From DQ towards DQG, one inequality at a time: BO₂⁻, (8e, 6o)

The model geometry is linear, with these bond lengths in Å: each B–O 1.26. H is the Coulomb Hamiltonian of 8 electrons in the 6 natural orbitals of a ¹Ag CASSCF/cc-pVDZ solution, with 7 inner orbitals (4 ag, 3 b₁u) kept full. This finite model is defined by its integrals in double precision, and its lower bounds say nothing about the continuum.

Orbitals (D2h labels; main atomic weights):
1 (b₂u), 2 (b₃u): π(B–O); O 2p 69%, B 2p 31%
3 (b₂g), 4 (b₃g): nonbonding π; O 2p 99%
5 (b₂u), 6 (b₃u): π*(B–O); B 2p 64%, O 2p 29%

The determinant Φ with occupations |222200⟩ lies at −174.5354 hartree. E is H's lowest singlet eigenvalue, in millihartree (mEh) from there, and −E will be called the correlation energy. Starting from the DQ lower bound, how much does each short violated inequality of type G buy?

Energy bounds are rounded outwards (lower ones down, upper ones up). The gaps and percentages that follow come from the printed numbers.

⟨H⟩ is linear in the one- and two-electron density matrices (the moments), so its minimum under conditions that every state obeys is a lower bound, here certified in interval arithmetic. The minimizing moments are called the optimum. With annihilators a, occupations n = a†a and their total N, ⟨B†B⟩ ≥ 0 for any linear combination B of monomials aa (D), a†a† (Q) or a†a (G). The moments are spin-invariant, and obey the sum rules ⟨X(N − 8)⟩ = ⟨XS_z⟩ = 0 for X = 1 or a†a.

Full CI (33 ¹Ag functions) gives a state Ψ with the leading weights |222200⟩ 0.961, |221111⟩ 0.014, |222020⟩ 0.0059, |220202⟩ 0.0059, |112211⟩ 0.0052, |022220⟩ 0.0028 and occupations 1.988, 1.988, 1.971, 1.971, 0.041, 0.041. Ψ proves E ≤ −60.755 and is numerically exact, so a lower bound's gap to that is its own slack. DQ gives E ≥ −179.1, a gap of 195% of the correlation energy, and DQG gives E ≥ −62.652 (3.1%, in 0.04 s). Each step below finds a few monomials that expose a violation in the last optimum, imposes the condition on all their combinations (a small block of its matrix), and minimizes again. Progress is given as a share of the way from DQ to DQG. Moments are uncertified, and those of the DQ optimum include the occupations 1.980, 1.980, 1.874, 1.874, 0.146, 0.146.

Step 1. The optimum violates G on orbitals 3, 4 [nonbonding π] and 5, 6 [π*(B–O)]. Take B₁ = a†₅↑a₄↑, B₂ = a†₄↓a₅↓ and B₃ = a†₃↑a₆↑.
rounded mean of | Ψ | DQ
B₁†B₁ = n₄↑(1−n₅↑) = n₄↑ − n₄↑n₅↑ | 0.980 | 0.927
B₂†B₂ = (1−n₄↓)n₅↓ = n₅↓ − n₄↓n₅↓ | 0.014 | 0.063
B₃†B₃ = (1−n₃↑)n₆↑ = n₆↑ − n₃↑n₆↑ | 0.014 | 0.063
B₁†B₂ = a†₄↑a₅↑a†₄↓a₅↓ = a†₄↑a†₄↓a₅↓a₅↑ | −0.076 | −0.241
B₁†B₃ = a†₄↑a₅↑a†₃↑a₆↑ = −a†₃↑a†₄↑a₆↑a₅↑ | −0.055 | −0.241
B₂†B₃ = a†₅↓a₄↓a†₃↑a₆↑ = −a†₃↑a†₅↓a₆↑a₄↓ | 0.009 | 0.000
For B = B₁ + 2B₂ + 2B₃, the last column gives ⟨B†B⟩ = 0.927 + 4×0.063 + 4×0.063 − 4×0.241 − 4×0.241 + 8×0.000 = −0.497, against 0.640 in Ψ. Then E ≥ −158.7, up by 20.4, and 18% of the way.

Step 2. The optimum violates G on orbitals 3, 4 [nonbonding π]. For B = a†₄↑a₃↓, B†B = n₃↓(1−n₄↑) = n₃↓ − n₃↓n₄↑ has the mean 0.010 in Ψ, but −0.029 in that optimum. Then E ≥ −153.2, up by 5.5, and 22% of the way.

Step 3. The optimum violates G on orbitals 3, 4 [nonbonding π] and 5, 6 [π*(B–O)]. Take B₁ = a†₆↓a₃↓, B₂ = a†₃↑a₆↑ and B₃ = a†₄↑a₅↑.
rounded mean of | Ψ | after step 2
B₁†B₁ = n₃↓(1−n₆↓) = n₃↓ − n₃↓n₆↓ | 0.980 | 0.932
B₂†B₂ = (1−n₃↑)n₆↑ = n₆↑ − n₃↑n₆↑ | 0.014 | 0.055
B₃†B₃ = (1−n₄↑)n₅↑ = n₅↑ − n₄↑n₅↑ | 0.014 | 0.047
B₁†B₂ = a†₃↓a₆↓a†₃↑a₆↑ = a†₃↑a†₃↓a₆↓a₆↑ | −0.076 | −0.220
B₁†B₃ = a†₃↓a₆↓a†₄↑a₅↑ = −a†₃↓a†₄↑a₆↓a₅↑ | −0.063 | −0.207
B₂†B₃ = a†₆↑a₃↑a†₄↑a₅↑ = −a†₄↑a†₆↑a₅↑a₃↑ | 0.010 | −0.009
For B = B₁ + 2B₂ + 2B₃, the last column gives ⟨B†B⟩ = 0.932 + 4×0.055 + 4×0.047 − 4×0.220 − 4×0.207 − 8×0.009 = −0.440, against 0.616 in Ψ. Then E ≥ −137.5, up by 15.7, and 36% of the way.

Step 4. The optimum violates G on orbitals 3, 4 [nonbonding π] and 5, 6 [π*(B–O)]. Take B₁ = a†₅↑a₄↑, B₂ = a†₅↓a₄↓ and B₃ = a†₃↑a₆↑.
rounded mean of | Ψ | after step 3
B₁†B₁ = n₄↑(1−n₅↑) = n₄↑ − n₄↑n₅↑ | 0.980 | 0.947
B₂†B₂ = n₄↓(1−n₅↓) = n₄↓ − n₄↓n₅↓ | 0.980 | 0.947
B₃†B₃ = (1−n₃↑)n₆↑ = n₆↑ − n₃↑n₆↑ | 0.014 | 0.030
B₁†B₂ = a†₄↑a₅↑a†₅↓a₄↓ = −a†₄↑a†₅↓a₅↑a₄↓ | 0.007 | 0.000
B₁†B₃ = a†₄↑a₅↑a†₃↑a₆↑ = −a†₃↑a†₄↑a₆↑a₅↑ | −0.055 | −0.143
B₂†B₃ = a†₄↓a₅↓a†₃↑a₆↑ = −a†₃↑a†₄↓a₆↑a₅↓ | −0.063 | −0.181
For B = B₁ + B₂ + 5B₃, the last column gives ⟨B†B⟩ = 0.947 + 0.947 + 25×0.030 + 2×0.000 − 10×0.143 − 10×0.181 = −0.596, against 1.144 in Ψ. Then E ≥ −131.5, up by 6.0, and 41% of the way.

Step 5. The optimum violates G on orbital 3 [nonbonding π]. For B = a†₃↑a₃↓, B†B = (1−n₃↑)n₃↓ = n₃↓ − n₃↑n₃↓ has the mean 0.008 in Ψ, but −0.006 in that optimum. Then E ≥ −131.5, with no visible gain.

Step 6. The optimum violates G on orbitals 3, 4 [nonbonding π]. Take B₁ = a†₄↑a₄↓ and B₂ = a†₃↑a₃↓.
rounded mean of | Ψ | after step 5
B₁†B₁ = (1−n₄↑)n₄↓ = n₄↓ − n₄↑n₄↓ | 0.008 | 0.004
B₂†B₂ = (1−n₃↑)n₃↓ = n₃↓ − n₃↑n₃↓ | 0.008 | 0.000
B₁†B₂ = a†₄↓a₄↑a†₃↑a₃↓ = a†₃↑a†₄↓a₄↑a₃↓ | −0.001 | −0.010
In the last column B₂ has a mean square of about zero, which by Cauchy–Schwarz leaves no room for such a cross term. For B = B₁ + B₂, ⟨B†B⟩ = 0.004 + 0.000 − 2×0.010 = −0.016, against 0.014 in Ψ. Then E ≥ −131.3, up by 0.2, and 41% of the way.

Step 7. The optimum violates G on orbitals 3, 4 [nonbonding π] and 5, 6 [π*(B–O)]. Take B₁ = a†₅↓a₄↓, B₂ = a†₆↓a₃↓ and B₃ = a†₄↑a₅↑.
rounded mean of | Ψ | after step 6
B₁†B₁ = n₄↓(1−n₅↓) = n₄↓ − n₄↓n₅↓ | 0.980 | 0.959
B₂†B₂ = n₃↓(1−n₆↓) = n₃↓ − n₃↓n₆↓ | 0.980 | 0.949
B₃†B₃ = (1−n₄↑)n₅↑ = n₅↑ − n₄↑n₅↑ | 0.014 | 0.028
B₁†B₂ = a†₄↓a₅↓a†₆↓a₃↓ = −a†₄↓a†₆↓a₅↓a₃↓ | 0.010 | 0.012
B₁†B₃ = a†₄↓a₅↓a†₄↑a₅↑ = a†₄↑a†₄↓a₅↓a₅↑ | −0.076 | −0.142
B₂†B₃ = a†₃↓a₆↓a†₄↑a₅↑ = −a†₃↓a†₄↑a₆↓a₅↑ | −0.063 | −0.137
For B = B₁ + B₂ + 6B₃, the last column gives ⟨B†B⟩ = 0.959 + 0.949 + 36×0.028 + 2×0.012 − 12×0.142 − 12×0.137 = −0.408, against 0.816 in Ψ. Then E ≥ −129.4, up by 1.9, and 43% of the way.

Step 8. The optimum violates G on orbitals 3, 4 [nonbonding π] and 5, 6 [π*(B–O)]. Take B₁ = a†₆↓a₃↓, B₂ = a†₃↑a₆↑ and B₃ = a†₄↓a₅↓.
rounded mean of | Ψ | after step 7
B₁†B₁ = n₃↓(1−n₆↓) = n₃↓ − n₃↓n₆↓ | 0.980 | 0.947
B₂†B₂ = (1−n₃↑)n₆↑ = n₆↑ − n₃↑n₆↑ | 0.014 | 0.038
B₃†B₃ = (1−n₄↓)n₅↓ = n₅↓ − n₄↓n₅↓ | 0.014 | 0.031
B₁†B₂ = a†₃↓a₆↓a†₃↑a₆↑ = a†₃↑a†₃↓a₆↓a₆↑ | −0.076 | −0.157
B₁†B₃ = a†₃↓a₆↓a†₄↓a₅↓ = −a†₃↓a†₄↓a₆↓a₅↓ | −0.055 | −0.136
B₂†B₃ = a†₆↑a₃↑a†₄↓a₅↓ = −a†₄↓a†₆↑a₅↓a₃↑ | 0.009 | −0.002
For B = B₁ + 3B₂ + 3B₃, the last column gives ⟨B†B⟩ = 0.947 + 9×0.038 + 9×0.031 − 6×0.157 − 6×0.136 − 18×0.002 = −0.226, against 0.608 in Ψ. Then E ≥ −128.7, up by 0.7, and 43% of the way.

Step 9. The optimum violates G on orbitals 3, 4 [nonbonding π]. Take B₁ = a†₄↓a₃↓ and B₂ = a†₃↑a₄↑.
rounded mean of | Ψ | after step 8
B₁†B₁ = n₃↓(1−n₄↓) = n₃↓ − n₃↓n₄↓ | 0.011 | 0.000
B₂†B₂ = (1−n₃↑)n₄↑ = n₄↑ − n₃↑n₄↑ | 0.011 | 0.000
B₁†B₂ = a†₃↓a₄↓a†₃↑a₄↑ = a†₃↑a†₃↓a₄↓a₄↑ | 0.001 | −0.007
In the last column B₁ has a mean square of about zero, which by Cauchy–Schwarz leaves no room for such a cross term. For B = B₁ + B₂, ⟨B†B⟩ = 0.000 + 0.000 − 2×0.007 = −0.014, against 0.024 in Ψ. Then E ≥ −128.7, with no visible gain.

Step 10. The optimum violates G on orbitals 2 [π(B–O)] and 5, 6 [π*(B–O)]. Take B₁ = a†₂↑a₅↑ and B₂ = a†₅↓a₆↓.
rounded mean of | Ψ | after step 9
B₁†B₁ = (1−n₂↑)n₅↑ = n₅↑ − n₂↑n₅↑ | 0.002 | 0.013
B₂†B₂ = (1−n₅↓)n₆↓ = n₆↓ − n₅↓n₆↓ | 0.015 | 0.005
B₁†B₂ = a†₅↑a₂↑a†₅↓a₆↓ = a†₅↑a†₅↓a₆↓a₂↑ | 0.000 | −0.013
In the last column the cross term's size exceeds the Cauchy–Schwarz limit √(0.013×0.005) = 0.008. For B = B₁ + B₂, ⟨B†B⟩ = 0.013 + 0.005 − 2×0.013 = −0.008, against 0.017 in Ψ. Then E ≥ −128.6, up by 0.1, and 43% of the way.

Some later steps, taken in the same way:
step | type | the block's lowest eigenvalue | E ≥ | of the way | gap over −E
15 | G | −0.0034 | −128.1 | 44% | 111%
20 | G | −0.0028 | −127.8 | 44% | 110%
30 | G | −0.00025 | −127.7 | 44% | 110%
34 | G | −0.000003 | −127.7 | 44% | 110%

At step 10, withdrawing the block of step 1, 2, 3, 4, 5, 6, 7, 8, 9 or 10 would cost 0.2, 0.1, 3.2, 4.6, under 0.1, under 0.1, 2.7, 0.8, 0.1 or 0.1 mEh. After step 34 the search finds nothing more to add. After step 34, the whole matrix still has an eigenvalue of −0.13 in G.